Exactly solvable pieces for the SU(3) Heisenberg model on the frustrated bilayer honeycomb lattice, J = (1, 1, 1)

SU(3) spins, each with three colours, sit on the infinite frustrated bilayer honeycomb lattice. Its 2D cell has four sites (A1 to A4), and A4(−1,0) is A4 shifted by (−1,0) cells. Each cell's 14 bonds form three symmetry classes:
class 1, J₁ = 1: A1–A4, A1–A4(−1,0), A1–A4(0,−1), A2–A3, A2–A3(1,0), A2–A3(0,1) (in a layer, making separate nets)
class 2, J₂ = 1: A1–A3, A2–A4 (rungs, making dimers)
class 3, J₃ = 1: A1–A2, A1–A2(−1,0), A1–A2(0,−1), A3–A4, A3–A4(−1,0), A3–A4(0,−1) (diagonals between the layers, making separate nets)
H = Σ J Pᵢⱼ counts each bond once, and Pᵢⱼ swaps two sites' colours. Bound the ground-state energy per site, e.

Decimal bounds are rounded outwards (lower ones down, upper ones up). Gaps and percentages come from the printed numbers.

Let pₖ be the mean of ⟨P⟩ over class k. The classes have 3/2, 1/2 and 3/2 bonds per site, so e = (3/2)p₁ + (1/2)p₂ + (3/2)p₃. An operator inequality on a small piece, averaged over its symmetry copies, constrains p₁, p₂ and p₃ in any state. Minimizing e under such constraints gives a lower bound. A piece's sites are numbered as listed. The sum C of all swaps within a set equals Σ (column − row) over the boxes of its Young diagram, which has at most three rows, and subsets' diagrams combine by the Littlewood–Richardson rule. Diagrams are given by row lengths, in the order of the C terms.

Single bonds allow −1 ≤ p₁, p₂, p₃ ≤ 1, so e ≥ −7/2, with the optimum p = (−1, −1, −1).

Stars.
(a) On the seven-arm star {A1, A2, A3, A4, A2(−1,0), A2(0,−1), A4(−1,0), A4(0,−1)}, P₁₂+P₁₃+P₁₄+P₁₅+P₁₆+P₁₇+P₁₈ = C(1…8) − C(2…8) has minimum −2, at [4,3,1] [4,3] (C = 4, 6), [5,2,1] [5,2] (C = 7, 9) and [6,1,1] [6,1] (C = 12, 14), and next −1. Its bonds 1–4, 1–7, 1–8 (class 1), 1–3 (class 2) and 1–2, 1–5, 1–6 (class 3) give 3p₁ + p₂ + 3p₃ ≥ −2, which the last optimum's −7 violates.
By (a), e = (1/2)(3p₁ + p₂ + 3p₃) ≥ −1, now at p = (−2/3, 0, 0).

Simplices.
(b) On the tetrahedron {A1, A2, A3, A4}, P₁₂+P₁₃+P₁₄+P₂₃+P₂₄+P₃₄ = C(1…4) has minimum −2, at [2,1,1], and next 0, at [2,2]. Its bonds 1–4, 2–3 (class 1), 1–3, 2–4 (class 2) and 1–2, 3–4 (class 3) give 2p₁ + 2p₂ + 2p₃ ≥ −2, which the last optimum's −4/3 satisfies.
They gain nothing, as p = (−2/3, 0, 0) still satisfies the one inequality kept for these pieces.

Complete multipartite pieces.
(c) On the complete multipartite graph of 1 + 1 + 6 sites {A1, A3, A2, A4, A2(−1,0), A2(0,−1), A4(−1,0), A4(0,−1)}, the sum of the 13 swaps = C(1…8) − C(3…8) has minimum −3, at [3,3,2] [3,3] (C = 0, 3), [4,2,2] [4,2] (C = 2, 5) and [6,1,1] [6] (C = 12, 15), and next −2. Its six class-1, one class-2 and six class-3 bonds give 6p₁ + p₂ + 6p₃ ≥ −3, which the last optimum's −4 violates.
By (b) and (c), e = (3/20)(2p₁ + 2p₂ + 2p₃) + (1/5)(6p₁ + p₂ + 6p₃) ≥ −3/10 − 3/5 = −9/10, now at p = (−2/5, −3/5, 0).

Pieces with weighted inner bonds.
(d) On the 8-site piece {A1, A3, A2, A4, A2(−1,0), A4(−1,0), A2(0,−1), A4(0,−1)}, 5(P₁₂+P₁₃+P₁₄+P₁₅+P₁₆+P₁₇+P₁₈) + P₂₃+P₂₄+P₂₅+P₂₆+P₂₇+P₂₈+P₃₄+P₅₆+P₇₈ = 5C(1…8) − 4C(2…8) − C(3…8) + C(7,8) + C(5,6) + C(3,4) has minimum −10, at [3,3,2] [3,3,1] [3,3] [1,1] [1,1] [1,1] (C = 0, 1, 3, −1, −1, −1), [4,3,1] [4,3] [3,3] [1,1] [1,1] [1,1] (C = 4, 6, 3, −1, −1, −1) and [4,3,1] [4,3] [4,2] [2] [1,1] [1,1] (C = 4, 6, 5, 1, −1, −1), up to swapping like groups of sites, and next −9. Its six class-1, four class-2 and six class-3 bonds, counted with their weights, give 18p₁ + 8p₂ + 18p₃ ≥ −10, which the last optimum's −12 violates.
By (c) and (d), e = (1/10)(6p₁ + p₂ + 6p₃) + (1/20)(18p₁ + 8p₂ + 18p₃) ≥ −3/10 − 1/2 = −4/5, now at p = (−7/15, −1/5, 0).

Trial states give upper bounds.
A group of n sites, antisymmetrized in n colours, has P = −1 inside. Between groups of n and m sites with s colours in common, ⟨P⟩ = s/(nm).
Colour {A1, A3} with 1,2 and {A2, A4} with 1,3, and repeat in every cell. Then p₁ = 1/4, p₂ = −1 and p₃ = 1/4, so e ≤ 1/4 = 0.25.
Colour {A1, A2(−1,0), A4(−1,0)} with 1,2,3, {A2, A1(0,1), A3(0,1)} with 1,2,3, {A3, A2(0,−1), A4(0,−1)} with 1,2,3 and {A4, A1(1,0), A3(1,0)} with 1,2,3, and repeat by (1,1) and (1,−2). Then p₁ = (4 × (−1) + 14 × 1/3)/18 = 1/27, p₂ = (4 × (−1) + 2 × 1/3)/6 = −5/9 and p₃ = (4 × (−1) + 14 × 1/3)/18 = 1/27, so e ≤ −1/6 < −0.1666.
Random colours have e = 7/6, and the second state gains 4/3 on that.

Each row keeps the pieces above it, except in the last column. Gaps run from the exact fractions above to the −1/6 of the second state, relative to that gain.
pieces added | inequalities kept for these pieces (the strongest for each left side) | e ≥ | gap | e ≥ from these and single bonds
single bonds | 6 | −3.5000 | 250% | −3.5000
stars | 17 | −1.0000 | 63% | −1.0000
simplices | 1 | −1.0000 | 63% | −2.5000
complete multipartite pieces | 5 | −0.9000 | 55% | −0.9546
pieces with weighted inner bonds | 84 | −0.8000 | 48% | −0.9167
The last column also rests on:
  2p₁ + 2p₂ ≥ −2, from equal weights on the square {A1, A2, A3, A4} (opposite corners first)
  2p₂ + 2p₃ ≥ −2, from equal weights on the square {A1, A4, A2, A3} (opposite corners first)
  6p₁ + p₂ + 3p₃ ≥ −3, from weights 1 (1–2, 1–3, 1–4, 1–5, 1–6, 1–7, 1–8, 5–6, 5–7, 5–8) on the 8-site piece {A1, A4, A4(−1,0), A4(0,−1), A3, A2, A2(−1,0), A2(0,−1)}
  3p₁ + p₂ + 6p₃ ≥ −3, from weights 1 (1–2, 1–3, 1–4, 1–5, 1–6, 1–7, 1–8, 5–6, 5–7, 5–8) on the 8-site piece {A1, A2, A2(−1,0), A2(0,−1), A3, A4, A4(−1,0), A4(0,−1)}
  for simplices, e = p₁ + p₃ + (1/4)(2p₁ + 2p₂ + 2p₃) ≥ −1 − 1 − 1/2 = −5/2
  for complete multipartite pieces, e = (3/44)(2p₁ + 2p₂) + (3/44)(2p₂ + 2p₃) + (5/22)(6p₁ + p₂ + 6p₃) ≥ −3/22 − 3/22 − 15/22 = −21/22
  for pieces with weighted inner bonds, e = (1/12)(6p₁ + p₂ + 3p₃) + (1/12)(3p₁ + p₂ + 6p₃) + (1/24)(18p₁ + 8p₂ + 18p₃) ≥ −1/4 − 1/4 − 5/12 = −11/12
Of the inequalities kept in all rows together, 99 aren't printed above, as no bound in the table needs them.

So −0.8000 ≤ e ≤ −0.1666. The second state leaves slack 26/9 in (c) and 62/9 in (d). Multiplied by 1/10 and 1/20, that is 46% and 54% of the gap of 19/30.

With unweighted pieces alone, the bound depends on the number of colours as follows:
colours | inequalities that decide | e ≥
2 | 3p₁ + 3p₃ ≥ −1 (six-arm star); p₁ + p₂ + p₃ ≥ 0 (triangle) | −1/3
3 | 2p₁ + 2p₂ + 2p₃ ≥ −2 (tetrahedron); 6p₁ + p₂ + 6p₃ ≥ −3 (complete multipartite graph of 1 + 1 + 6 sites) | −9/10
4 | 3p₁ + p₂ + 3p₃ ≥ −3 (seven-arm star) | −3/2
5 | 3p₁ + p₂ + 3p₃ ≥ −4 (seven-arm star) | −2
6 | 3p₁ + p₂ + 3p₃ ≥ −5 (seven-arm star) | −5/2
8 | p₁ ≥ −1 (bond); p₂ ≥ −1 (bond); p₃ ≥ −1 (bond) | −7/2